Bose–Hubbard model on the square lattice at filling 1/3

Each site of the infinite square lattice holds any number of bosons, n = b†b. A site has 4 neighbours.
H = −Σ_⟨ij⟩ K_ij + Σ u_i, with K_ij = b_i†b_j + h.c. and u = 8n(n − 1).
Bound e, the lowest energy per site at mean density ⟨n⟩ = 1/3.

Bounds and percentage ranges are rounded outwards (lower ends down, upper ends up). Gaps and other percentages come from the printed numbers.

Anderson's bound writes H as a sum of overlapping cluster Hamiltonians h, each at least its lowest level. A chemical potential handles the density: replacing u by v = u + 4n shifts e by 4/3. Each h conserves N = Σ n, so small N can be diagonalized (levels at or near the minimum are rounded down, to certified floors). For the tail of large N, h is bounded by a sum of one-site floors, since ±K_ij ≤ n_i + n_j.
A bond has h = −K₁₂ + ¼(v₁ + v₂). On |1, 1⟩, |2, 0⟩ (symmetrized) it is [2, −2; −2, 6]. For N = 0…2 the lowest levels are 0, −0.0001, 1.172. For whole n the floor is 2n² − 2n ≥ 0 on each end, so h ≥ 0 for all N. So e ≥ −4/3 + 2 × (−0.0001) ≥ −1.334.

For the star of bonds around a site, let h be 0.52u + 1.37n at the centre, plus the mean of 0.48u + 1.28n − 2K over its 4 neighbours. For N = 0…5 the lowest levels are 0, −0.2845, −0.2846, −0.084, 0.336, 1.258. For whole n the floor is 4.16n² − 4.79n ≥ 1.7n − 2.33 on the centre and 0.96n² − 1.14n ≥ 1.7n − 1.88 on each of 4 tips, so h ≥ 1.7N − 9.85, which is at least 0.35 from N = 6 on. The stars add up to H with u replaced by u + 2.65n, so e ≥ −53/60 − 0.2846 ≥ −1.168.

Trial states bound e from above. The best Gutzwiller product of one-site states that was found has probabilities P(0), P(1), … ≈ 0.673, 0.321, 0.006, <0.001, … with |⟨b⟩| = 0.53. From its unrounded amplitudes, on-site energy 0.103 and hopping −1.119 give e ≤ −1.016. Products of clusters of 2 sites, holding 1/4 of the bonds, give −1.025. Those of 4 sites, holding 1/2 of the bonds, give −1.036.

In the table, a cluster's bonds first have equal weights within a class, each with its share of its ends. Then each u, n and bond gets its own weight. The chemical potential is optimized for every entry. Sectors up to the listed N are certified one by one, on symmetric states, which hold the lowest level by Perron–Frobenius. A double star is a bond and every bond that touches it. 'With all neighbours' adds every adjacent site, and all bonds among them. Gaps from the reweighted bounds to −1.036 are relative to T = 1.13, the size of the hopping energy in the cluster product.
clusters | sites | N ≤ | states in the largest sector | e ≥ (equal) | e ≥ (reweighted) | gap | seconds
bonds | 2 | 24 | 13 | −1.334 | −1.334 | 26% | 0.07
4-rings | 4 | 5 | 10 | −1.202 | −1.202 | 15% | 0.03
stars | 5 | 6 | 27 | −1.169 | −1.168 | 12% | 0.07
two 4-rings on one bond | 6 | 7 | 208 | −1.183 | −1.174 | 12% | 0.2
double stars | 8 | 9 | 596 | −1.143 | −1.130 | 8.3% | 0.4
bonds with all neighbours | 8 | 9 | 3042 | −1.138 | −1.128 | 8.1% | 0.8

Once averaged over the lattice's symmetries, a state has the same ⟨n⟩, ⟨u⟩ and ⟨K⟩ throughout each class, and reweighting exploits that. The optimum of the equally weighted bonds with all neighbours has these uncertified averages:
part | averages | its best share of the class's u or K
α: 2 sites of degree 4 | ⟨n⟩ = 0.33, ⟨u⟩ = 0.067 | 0.60
β: 2 sites of degree 1 | ⟨n⟩ = 0.33, ⟨u⟩ = 0.052 | 0.10
γ: 4 sites of degree 2 | ⟨n⟩ = 0.34, ⟨u⟩ = 0.057 | 0.30
1 bond α–α | ⟨K⟩ = 0.56 | 0.24
2 bonds α–β | ⟨K⟩ = 0.60 | 0.21
4 bonds α–γ | ⟨K⟩ = 0.59 | 0.47
2 bonds γ–γ | ⟨K⟩ = 0.64 | 0.08
After reweighting, ⟨u⟩ = 0.067 on sites and ⟨K⟩ = 0.60 on bonds. Leaving the weights of n, of u or of the bonds unoptimized gives −1.134, −1.131 or −1.137. With all weights free, also making equivalent sites agree on every P(n) up to n = 4 adds nothing visible. At the reweighted optimum (−1.128) the 8-site cluster has N = 2 and 3 with weights 0.33 and 0.67, and P(n) ≈ 0.671, 0.325, 0.004, <0.001, … on a site of degree 4, against 0.672, 0.322, 0.006, <0.001, … in the cluster product. Thus −1.128 ≤ e ≤ −1.036, and the Gutzwiller bound is too high by 1.7% to 10% of T.

With the hopping scaled by s, using reweighted bonds with all neighbours:
s | e ≥ | Gutzwiller e ≤ | its largest |⟨b⟩|
1/4 | −0.267 | −0.231 | 0.49
1/2 | −0.545 | −0.479 | 0.51
3/4 | −0.833 | −0.741 | 0.52
5/4 | −1.429 | −1.300 | 0.54
3/2 | −1.735 | −1.592 | 0.54
2 | −2.359 | −2.194 | 0.55
As e is concave in s, the true hopping energy at s = 1 is at least (−2.359 + 1.036)/1 = −1.323 and at most (−1.036 + 0.267)/0.75 < −1.025.